The 0–0 Franck–Condon factor for ²⁰⁹Bi³²S → ²⁰⁹Bi³²S⁺

In the photoionization of ²⁰⁹Bi³²S, each electronic state has a vibrational Hamiltonian H = −B d²/dρ² + V on ρ = r/rₑ > 0, where r is the bond length and z = 1 − 1/ρ. In cm⁻¹, for the reduced mass 27.73 u, without rotation or electron spin:

²⁰⁹Bi³²S (²Π): rₑ = 2.337 Å, B = 0.1113, V = 402300z² − 611000z³ − 1089000z⁴ − 865000z⁵ + 40000000z⁶, fitted to CCSD(T)/def2-TZVPP energies from 2.11 to 2.61 Å.
²⁰⁹Bi³²S⁺ (¹Σ⁺): rₑ = 2.267 Å, B = 0.1183, V = 475600z² − 673000z³ − 1131000z⁴ + 818000z⁵ + 47000000z⁶, fitted to CCSD(T)/def2-TZVPP energies from 2.03 to 2.54 Å.

Outside those ranges each V is only made to keep a single well. These rounded numbers define the problem. Use energy bounds to enclose q, the squared overlap in r of the two exact ground states. All claims are about this model, not about experiment.

Bounds, including any figure marked "at least", are rounded outwards (lower ones down, upper ones up), with Eckart's ε − L and α rounded up, and β − L down. Percentages, ratios and ⟨V⟩ (as ε less the kinetic energy) come from the printed numbers, but ε − L for several functions does not.

If a trial state has energy ε, and L ≤ E₀ and ε < β ≤ E₁, then Eckart's inequality limits its angle α from the ground state: sin²α ≤ (ε − L)/(β − L), in radians. A better L is Temple's, ε − σ²/(β − ε), where σ² is the energy variance. Kratzer's potential D(z − η)² supplies a first L, and β, through its levels D(1 − η)²(1 − g/n²), with g = D/B and n = v + ½ + √(g + ¼).

For ²⁰⁹Bi³²S, V ≥ 293070z² (g = 2633200) gives L = 180.5, and V ≥ 295000(z − 0.0007)² − 1 gives β = 541.1. The state ρ^1896.14 exp(−1894ρ) has kinetic energy 0.1113·1894²/3791.28 = 105.310 and ⟨V⟩ ≈ 105.793, so ε ≤ 211.103. Then sin²α ≤ 30.7/360.6, and α ≤ 0.297. Its energy variance is 41.32, so Temple's bound is L = 210.976, which gives sin²α ≤ 0.127/330.1 and α ≤ 0.0197. On a grid, uncertified, α = 0.0051.

For ²⁰⁹Bi³²S⁺, V ≥ 371600z² (g = 3141200) gives L = 209.6, and V ≥ 370000z² gives β = 626.8. The state ρ^2002.06 exp(−2000ρ) has kinetic energy 0.1183·2000²/4003.12 = 118.208 and ⟨V⟩ ≈ 118.515, so ε ≤ 236.723. Then sin²α ≤ 27.2/417.2, and α ≤ 0.259. Its energy variance is 41.96, so Temple's bound is L = 236.614, which gives sin²α ≤ 0.109/390.1 and α ≤ 0.0168. On a grid, uncertified, α = 0.0046.

In r the trial states decay as exp(−810.44074r) and exp(−882.22320r), and peak at 2.3396 and 2.2693 Å. With I(n, k) = Γ(n)/kⁿ their overlap is

I(3899.2, 1692.66394)/√(I(3793.28, 1620.88148)·I(4005.12, 1764.4464)) ≈ 0.63519 ≈ cos 0.88255.

Angles between states obey the triangle inequality, so with Temple's bounds the exact states are 0.88255 ± 0.0365 apart, and 0.367 ≤ q ≤ 0.440. The table's later rows mix in neighbouring powers of ρ, equally on both sides, and θ is the angle between the two trial states.

functions | L from | ε − L of ²⁰⁹Bi³²S | α of ²⁰⁹Bi³²S | ε − L of ²⁰⁹Bi³²S⁺ | α of ²⁰⁹Bi³²S⁺ | θ | q | width/0.403999 | time
1 | Kratzer | 30.7 | 0.297 | 27.2 | 0.259 | 0.8825 | [0.01, 0.90] | 220% | –
1 | Temple | 0.127 | 0.0197 | 0.109 | 0.0168 | 0.88255 | [0.367, 0.440] | 18% | 4 ms
3 | Temple | 0.126 | 0.0196 | 0.108 | 0.0167 | 0.88250 | [0.368, 0.440] | 18% | 6 ms
5 | Temple | 5.23×10⁻⁵ | 0.000399 | 3.37×10⁻⁵ | 0.000294 | 0.8820151 | [0.4033, 0.4047] | 0.35% | 10 ms
7 | Temple | 2.39×10⁻⁶ | 8.52×10⁻⁵ | 1.35×10⁻⁶ | 5.89×10⁻⁵ | 0.8820121 | [0.40384, 0.40413] | 0.072% | 20 ms
9 | Temple | 1.93×10⁻⁸ | 7.65×10⁻⁶ | 7.83×10⁻⁹ | 4.49×10⁻⁶ | 0.88201184 | [0.403974, 0.403999] | 0.0062% | 30 ms

Three functions gain almost nothing over one. From 1 to 9 functions the sum of Temple's two gaps shrinks 8700000-fold, but that of the angles, which go as their square roots, only 3000-fold. In the last row ²⁰⁹Bi³²S contributes 63% of the total. Harmonic states exp(−a(r − rₑ)²/2), with a₁ = 348.105 and a₂ = 390.145 Å⁻² and centres 0.07 Å apart, would give q = [2√(a₁a₂)/(a₁ + a₂)]·exp(−0.07²a₁a₂/(a₁ + a₂)) ≈ 0.40533, too high by at least 0.0013. In the Franck–Condon approximation, at least 59.6% of the transitions leave ²⁰⁹Bi³²S⁺ vibrationally excited. The nine functions put the zero-point energies in [211.06916, 211.06917] and [236.69257, 236.69258], so it changes by an amount in [25.62340, 25.62342] cm⁻¹.

Gaps and ratios use the printed bounds unless stated. Intermediate decimals and uncertified values are each rounded from full precision.